Intermediate Hamiltonians for a Coulomb potential with core polarization

In the continuum in three dimensions, H = −½∇² + V(r) in atomic units, with V(r) = −1/r − 10/(r² + 4)². Bound the lowest level E with ℓ = 2 and with ℓ = 3, by splitting off a solvable Coulomb Hamiltonian H₀ and projecting the rest on N functions. Errors, in brackets, are relative to the binding energy.

Bounds are rounded outwards (lower ones down, upper ones up), and the Sturmians' κ and Z in the safe direction. Errors come from the printed numbers.

Write H = H₀ + W with W > 0. By Cauchy–Schwarz, W ≥ Σ|i⟩(B⁻¹)ᵢⱼ⟨j| for any N functions, where Bᵢⱼ = ⟨i|1/W|j⟩. Bazley takes H₀'s lowest eigenstates, so the levels are bounded below by those of an N×N matrix, but capped at the first level of H₀ that is left out. Ritz's upper bound uses ⟨i|W|j⟩ in place of B⁻¹. Integrals and eigenvalues are enclosed in interval arithmetic, and errors are measured from the middle of a validated node count's interval. The tables give that matrix's lowest eigenvalue, the cap, and the resulting bounds.

For ℓ = 2, −0.059571253 < E < −0.059571252, and the next level is between −0.032941 and −0.032940. The base potential −1.5/r leaves W = 0.5/r − 10/(4 + r²)². H₀'s levels begin −1/8, −9/128 and −0.045, and its first two reduced radial functions are r³e^(−r/2) and (1 − r/8)r³e^(−3r/8). In the first, ⟨1/W⟩ ≈ 15.085721, whose inverse 0.0662878 replaces ⟨W⟩ ≈ 0.0718881. For N = 2, with normalized functions, B ≈ [[15.08572, −4.078470], [−4.078470, 28.46070]] and B⁻¹ ≈ [[0.0689595, 0.00988202], [0.00988202, 0.0365523]].
N | matrix's lowest | cap | lower | Ritz | lower, next level
1 | −0.058712 | −9/128 | −0.0704 (18%) | −0.0531 (11%) | −0.0704 (114%)
2 | −0.059792 | −0.045 | −0.05980 (0.38%) | −0.05930 (0.46%) | −0.0450 (37%)
3 | −0.059759 | −1/32 | −0.05976 (0.32%) | −0.05942 (0.25%) | −0.03307 (0.39%)
4 | −0.059738 | −9/392 | −0.05974 (0.28%) | −0.05946 (0.19%) | −0.03307 (0.39%)
6 | −0.059717 | −1/72 | −0.05972 (0.25%) | −0.059494 (0.13%) | −0.03306 (0.36%)
The cap sets the lower bound on E at N = 1.

The deeper base −3.1/r, tuned for N = 6, has the levels −961/1800, −961/3200 and −0.1922. In its lowest state, ⟨1/W⟩ ≈ 1.73133, whose inverse 0.577591 replaces ⟨W⟩ ≈ 0.648876. For N = 2, with normalized functions, B ≈ [[1.731330, −0.4925748], [−0.4925748, 3.281733]] and B⁻¹ ≈ [[0.603356, 0.0905613], [0.0905613, 0.318310]].
N | matrix's lowest | cap | lower | Ritz | lower, next level
1 | 0.0437 | −961/3200 | −0.301 (405%) | 0.115 (293%) | −0.301 (814%)
2 | −0.05041 | −0.1922 | −0.193 (224%) | −0.0459 (23%) | −0.193 (486%)
3 | −0.059205 | −961/7200 | −0.1335 (124%) | −0.05880 (1.3%) | −0.134 (307%)
4 | −0.0595931 | −961/9800 | −0.0981 (65%) | −0.059539 (0.054%) | −0.0981 (198%)
6 | −0.0595945 | −961/16200 | −0.059595 (0.040%) | −0.059542 (0.049%) | −0.0594 (80%)
The cap sets the lower bound on E at N = 1, 2, 3 and 4.

Bound Coulomb states are not complete, but the Sturmians Sₙ, which are r³ e^(−κr) times Laguerre polynomials orthonormal in the weight 1/r, are. With a base −Z/r, they make H₀ + ½κ² diagonal, with entries κ(n + 3) − Z for n = 0, 1, …. Projecting W on Sₙ/r then proves E ≥ −½κ² if that diagonal plus B⁻¹ is positive, and no omitted entry is negative. Any Z ≥ 1.5 keeps W positive, and Z is taken about as large as the omitted entries allow. The Ritz column uses its own κ, at which −½κ² is its result. For N = 1, κ = 0.375 and Z = 1.5 give the entries −0.375 and 0, and B⁻¹ ≈ 0.453128 lifts the first to 0.078. For N = 2, κ = 0.34554 and Z = 1.72 give the entries −0.68338, −0.33784 and 0.0077. Then B ≈ [[1.45971645, 0.0723705338], [0.0723705338, 1.49785362]], and the sum [[0.00332953, −0.0331792], [−0.0331792, 0.331385]] has determinant 2.5×10⁻⁶.
N | κ | Z | lower | Sturmian Ritz | time
1 | 0.375 | 1.5 | −0.0704 (18%) | −0.05903 (0.91%) | 0.1 s
2 | 0.34554 | 1.72 | −0.05970 (0.22%) | −0.05934 (0.39%) | 0.3 s
3 | 0.345255 | 2.07 | −0.059601 (0.050%) | −0.05947 (0.17%) | 0.4 s
4 | 0.345195 | 2.41 | −0.0595798 (0.014%) | −0.059526 (0.076%) | 0.7 s
6 | 0.345173 | 3.1 | −0.05957220 (0.0016%) | −0.0595642 (0.012%) | 1.0 s
From below, four Sturmians beat the best result with six bound states.

For ℓ = 3, −0.031593487 < E < −0.031593486, and the next level is between −0.0201912 and −0.0201911. With the base −1.5/r, H₀'s levels begin −9/128, −0.045 and −1/32, and its first two reduced radial functions are r⁴e^(−3r/8) and (1 − 3r/40)r⁴e^(−3r/10). In the first, ⟨1/W⟩ ≈ 24.3686, whose inverse 0.0410364 replaces ⟨W⟩ ≈ 0.0454261. For N = 2, with normalized functions, B ≈ [[24.36863, −6.936405], [−6.936405, 42.18837]] and B⁻¹ ≈ [[0.0430512, 0.00707826], [0.00707826, 0.0248670]].
N | matrix's lowest | cap | lower | Ritz | lower, next level
1 | −0.02928 | −0.045 | −0.0450 (42%) | −0.0248 (22%) | −0.0450 (123%)
2 | −0.0316221 | −1/32 | −0.031623 (0.093%) | −0.031554 (0.12%) | −0.0313 (55%)
3 | −0.0316221 | −9/392 | −0.031623 (0.093%) | −0.031556 (0.12%) | −0.0230 (14%)
4 | −0.0316211 | −9/512 | −0.031622 (0.090%) | −0.031563 (0.096%) | −0.020214 (0.11%)
6 | −0.0316189 | −9/800 | −0.031619 (0.081%) | −0.031570 (0.074%) | −0.020214 (0.11%)
The cap sets the lower bound on E at N = 1.

The deeper base −2.5/r, tuned for N = 6, has the levels −25/128, −1/8 and −25/288. In its lowest state, ⟨1/W⟩ ≈ 4.89423, whose inverse 0.204322 replaces ⟨W⟩ ≈ 0.226133. For N = 2, with normalized functions, B ≈ [[4.89423, −1.38327], [−1.38327, 8.44794]] and B⁻¹ ≈ [[0.214237, 0.0350792], [0.0350792, 0.124116]].
N | matrix's lowest | cap | lower | Ritz | lower, next level
1 | 0.00901 | −1/8 | −0.1250 (296%) | 0.0309 (198%) | −0.125 (519%)
2 | −0.02743 | −25/288 | −0.0869 (175%) | −0.0253 (20%) | −0.0869 (330%)
3 | −0.031403 | −25/392 | −0.0638 (102%) | −0.03125 (1.1%) | −0.0638 (216%)
4 | −0.031592870 | −25/512 | −0.0489 (55%) | −0.0315908 (0.0085%) | −0.0489 (142%)
6 | −0.031593786 | −1/32 | −0.03159379 (0.00096%) | −0.03159310 (0.0012%) | −0.0313 (55%)
The cap sets the lower bound on E at N = 1, 2, 3 and 4.

With Sturmians, the entries are κ(n + 4) − Z. For N = 1, κ = 0.3 and Z = 1.5 give the entries −0.3 and 0, and B⁻¹ ≈ 0.490951 lifts the first to 0.19. For N = 2, κ = 0.251388 and Z = 1.5 give the entries −0.494448, −0.24306 and 0.008328. Then B ≈ [[2.0222090, 0.022604532], [0.022604532, 2.0368509]], and the sum [[0.00012208, −0.0054886], [−0.0054886, 0.24795]] has determinant 1.5×10⁻⁷.
N | κ | Z | lower | Sturmian Ritz | time
1 | 0.3 | 1.5 | −0.0450 (42%) | −0.031580 (0.043%) | 90 ms
2 | 0.251388 | 1.5 | −0.0315980 (0.014%) | −0.0315879 (0.018%) | 0.3 s
3 | 0.2513757 | 1.75 | −0.0315949 (0.0045%) | −0.0315906 (0.0091%) | 0.4 s
4 | 0.2513723 | 2.01 | −0.03159402 (0.0017%) | −0.0315920 (0.0047%) | 0.7 s
6 | 0.2513706 | 2.5 | −0.03159359 (0.00033%) | −0.03159303 (0.0014%) | 1.1 s
From below, six Sturmians beat the best result with six bound states.